Casimir bounds for a Heisenberg magnet on a graph of six sites and nine bonds

Site i has spin sᵢ and spin vector Sᵢ (ħ = 1). Enclose the lowest eigenvalue E₀ of
  (a) H = 2S₁·S₂ + 3S₁·S₃ + 2S₁·S₄ + 3S₂·S₄ + 2S₂·S₅ + 3S₃·S₅ + 3S₃·S₆ + 2S₄·S₅ + 2S₅·S₆, with spin 1 on site 1; 1/2 on sites 2, 3, 4, 5 and 6
  (b) H = S₁·S₂ + 3S₁·S₃ + S₁·S₄ + 2S₂·S₄ + S₂·S₅ + 3S₃·S₅ + 3S₃·S₆ + S₄·S₅ + 3S₅·S₆, with spin 2 on sites 1, 2 and 4; 1 on sites 3, 5 and 6
  (c) H = S₁·S₂ + S₁·S₃ + S₁·S₄ + S₂·S₄ + S₂·S₅ + S₃·S₅ + S₃·S₆ + S₄·S₅ + S₅·S₆, with all spins 1/2

Bounds are rounded outwards (lower ones down, upper ones up). Percentages come from the rounded numbers as printed.

(a) Giving each term its own lowest eigenvalue, E₀ ≥ −73/4. Larger blocks can do better, and the addition of angular momenta solves some of them.

If the spins of two groups of sites add up to p ≥ q, the scalar product of their spin vectors is at least −q(p + 1). Allowing stars (a site with some of its neighbours), write H as the sum of the left sides in
  S₅·S₆ ≥ −(1/2)·(3/2) = −3/4
  (1/2)S₁·(S₂ + S₃ + S₄) ≥ −(1/2)·1·(5/2) = −5/4
  (3/2)S₂·(S₁ + S₄ + S₅) ≥ −(3/2)·(1/2)·3 = −9/4
  (5/2)S₃·(S₁ + S₅ + S₆) ≥ −(5/2)·(1/2)·3 = −15/4
  (3/2)S₄·(S₁ + S₂ + S₅) ≥ −9/4
  (1/2)S₅·(S₂ + S₃ + S₄ + S₆) ≥ −(1/2)·(1/2)·3 = −3/4
  (1/2)S₆·(S₃ + S₅) ≥ −(1/2)·(1/2)·2 = −1/2
The shared terms add up: 1 + 1/2 + 1/2 = 2 for S₅·S₆; 1/2 + 3/2 = 2 for S₁·S₂, S₁·S₄; 1/2 + 5/2 = 3 for S₁·S₃; 3/2 + 3/2 = 3 for S₂·S₄; 3/2 + 1/2 = 2 for S₂·S₅, S₄·S₅; 5/2 + 1/2 = 3 for S₃·S₅, S₃·S₆. So E₀ ≥ −23/2 = −11.5.

Over all pairs of a group with total spin S, Σ Sᵢ·Sⱼ = [S(S+1) − Σ sᵢ(sᵢ+1)]/2. Allowing fully connected groups, write H as the sum of the left sides in
  S₁·S₃ ≥ −(1/2)·2 = −1
  S₁·(S₂ + S₃ + S₄) ≥ −1·(5/2) = −5/2
  S₃·(S₁ + S₅ + S₆) ≥ −(1/2)·3 = −3/2
  S₁·S₂ + S₁·S₄ + S₂·S₄ ≥ (0 − 2 − 2·(3/4))/2 = −7/4
  2[S₂·S₄ + S₂·S₅ + S₄·S₅] ≥ 2(3/4 − 3·(3/4))/2 = −3/2
  2[S₃·S₅ + S₃·S₆ + S₅·S₆] ≥ −3/2
Here 1 + 1 + 1 = 3 for S₁·S₃; 1 + 1 = 2 for S₁·S₂, S₁·S₄; 1 + 2 = 3 for S₃·S₅, S₃·S₆, S₂·S₄. So E₀ ≥ −39/4 = −9.75. Allowing bipartite blocks (two groups with every bond between them) gains nothing.

For an upper bound, take the state with
  S₂ + S₃ + S₄ (spin 3/2) and S₁ + S₅ (spin 3/2) coupled to spin 0, with scalar product −15/4
  S₆ᶻ = 1/2
In a group of sites at its largest spin p, Sᵢ acts as sᵢ/p times the group's spin, and an inner bond gives sᵢsⱼ. A bond between separate factors of the state gives ⟨Sᵢᶻ⟩⟨Sⱼᶻ⟩. This gives ⟨H⟩ = 2·(−5/6) + 3·(−5/6) + 2·(−5/6) + 3·(1/4) + 2·(−5/12) + 3·(−5/12) + 2·(−5/12) = −8.

Hence −9.75 ≤ E₀ ≤ −8, a gap of 22% of the trial energy's depth below the spectrum's mean (at 0). Numerically (uncertified) E₀ ≈ −8.2588, so the lower bound has 85% of the slack.

(b) Term by term, E₀ ≥ −57.

Allowing stars, write H as the sum of the left sides in
  3S₅·S₆ ≥ −3·1·2 = −6
  S₂·(S₁ + S₄ + S₅) ≥ −2·6 = −12
  3S₃·(S₁ + S₅ + S₆) ≥ −3·1·5 = −15
  S₄·(S₁ + S₂ + S₅) ≥ −12
Here 1 + 1 = 2 for S₂·S₄. So E₀ ≥ −45.

Allowing fully connected groups, write H as the sum of the left sides in
  3S₁·S₃ ≥ −3·1·3 = −9
  S₁·S₂ + S₁·S₄ + S₂·S₄ ≥ (0 − 3·6)/2 = −9
  S₂·S₄ + S₂·S₅ + S₄·S₅ ≥ (0 − 2·6 − 2)/2 = −7
  3[S₃·S₅ + S₃·S₆ + S₅·S₆] ≥ 3(0 − 3·2)/2 = −9
Here 1 + 1 = 2 for S₂·S₄. So E₀ ≥ −34. Allowing bipartite blocks gains nothing.

For an upper bound, take the state with
  S₁ and S₃ coupled to spin 1 up, with scalar product −3 and ⟨S₁ᶻ⟩ = 3/2, ⟨S₃ᶻ⟩ = −1/2
  the singlets S₂·S₄ = −6, S₅·S₆ = −2
The moments follow from a rule: if spins p and q are coupled to total spin S with Sᶻ = S, the first has the mean z component [S(S+1) + p(p+1) − q(q+1)]/(2S + 2). This gives ⟨H⟩ = 3·(−3) + 2·(−6) + 3·(−2) = −27.

Hence −34 ≤ E₀ ≤ −27, a gap of 26% of the trial energy's depth below the spectrum's mean (at 0). Numerically E₀ ≈ −28.6453, so the lower bound has 76% of the slack.

(c) Term by term, E₀ ≥ −27/4.

Allowing stars, write H as the sum of the left sides in
  (1/2)S₁·(S₂ + S₃ + S₄) ≥ −(1/2)·(1/2)·(5/2) = −5/8
  (1/2)S₂·(S₁ + S₄ + S₅) ≥ −5/8
  (1/2)S₃·(S₁ + S₅ + S₆) ≥ −5/8
  (1/2)S₄·(S₁ + S₂ + S₅) ≥ −5/8
  (1/2)S₅·(S₂ + S₃ + S₄ + S₆) ≥ −(1/2)·(1/2)·3 = −3/4
  (1/2)S₆·(S₃ + S₅) ≥ −1/2
Here 1/2 + 1/2 = 1 for S₁·S₂, S₁·S₃, S₁·S₄, S₂·S₄, S₂·S₅, S₃·S₅, S₃·S₆, S₄·S₅, S₅·S₆. So E₀ ≥ −15/4 = −3.75.

Allowing fully connected groups, write H as the sum of the left sides in
  S₁·(S₂ + S₃ + S₄) ≥ −(1/2)·(5/2) = −5/4
  S₂·S₄ + S₂·S₅ + S₄·S₅ ≥ (3/4 − 3·(3/4))/2 = −3/4
  S₃·S₅ + S₃·S₆ + S₅·S₆ ≥ −3/4
So E₀ ≥ −11/4 = −2.75. Allowing bipartite blocks gains nothing.

For an upper bound, take 2a + 2b + c, where a = (1,2)(3,6)(4,5), b = (1,4)(2,5)(3,6), c = (1,3)(2,5)(4,6) are products of singlets (↑↓ − ↓↑)/√2. Between two of them, Sᵢ·Sⱼ is −3/4 or 3/4 times the overlap if their bonds link i to j in an odd or even number of steps, and otherwise 0. So
  ⟨a|H|a⟩ = (3/4)(−1 − 1 − 1) = −9/4
  ⟨a|b⟩ = 1/2, ⟨a|H|b⟩ = (3/8)(−1 − 1 + 1 − 1 − 1 − 1) = −3/2
  ⟨a|c⟩ = 1/4, ⟨a|H|c⟩ = (3/16)(−1 − 1 − 1 + 1 − 1 − 1 − 1 − 1 + 1) = −15/16
  ⟨b|H|b⟩ = (3/4)(−1 − 1 − 1) = −9/4
  ⟨b|c⟩ = 1/2, ⟨b|H|c⟩ = (3/8)(−1 − 1 − 1 − 1) = −3/2
  ⟨c|H|c⟩ = (3/4)(−1 − 1) = −3/2
and ⟨H⟩ = [4·(−9/4) + 8·(−3/2) + 4·(−15/16) + 4·(−9/4) + 4·(−3/2) − 3/2]/[4 + 8·(1/2) + 4·(1/4) + 4 + 4·(1/2) + 1] = −165/64 ≤ −2.5781.

Hence −2.75 ≤ E₀ ≤ −2.5781, a gap of 6.7% of the trial energy's depth below the spectrum's mean (at 0). Numerically E₀ ≈ −2.6008, so the lower bound has 87% of the slack.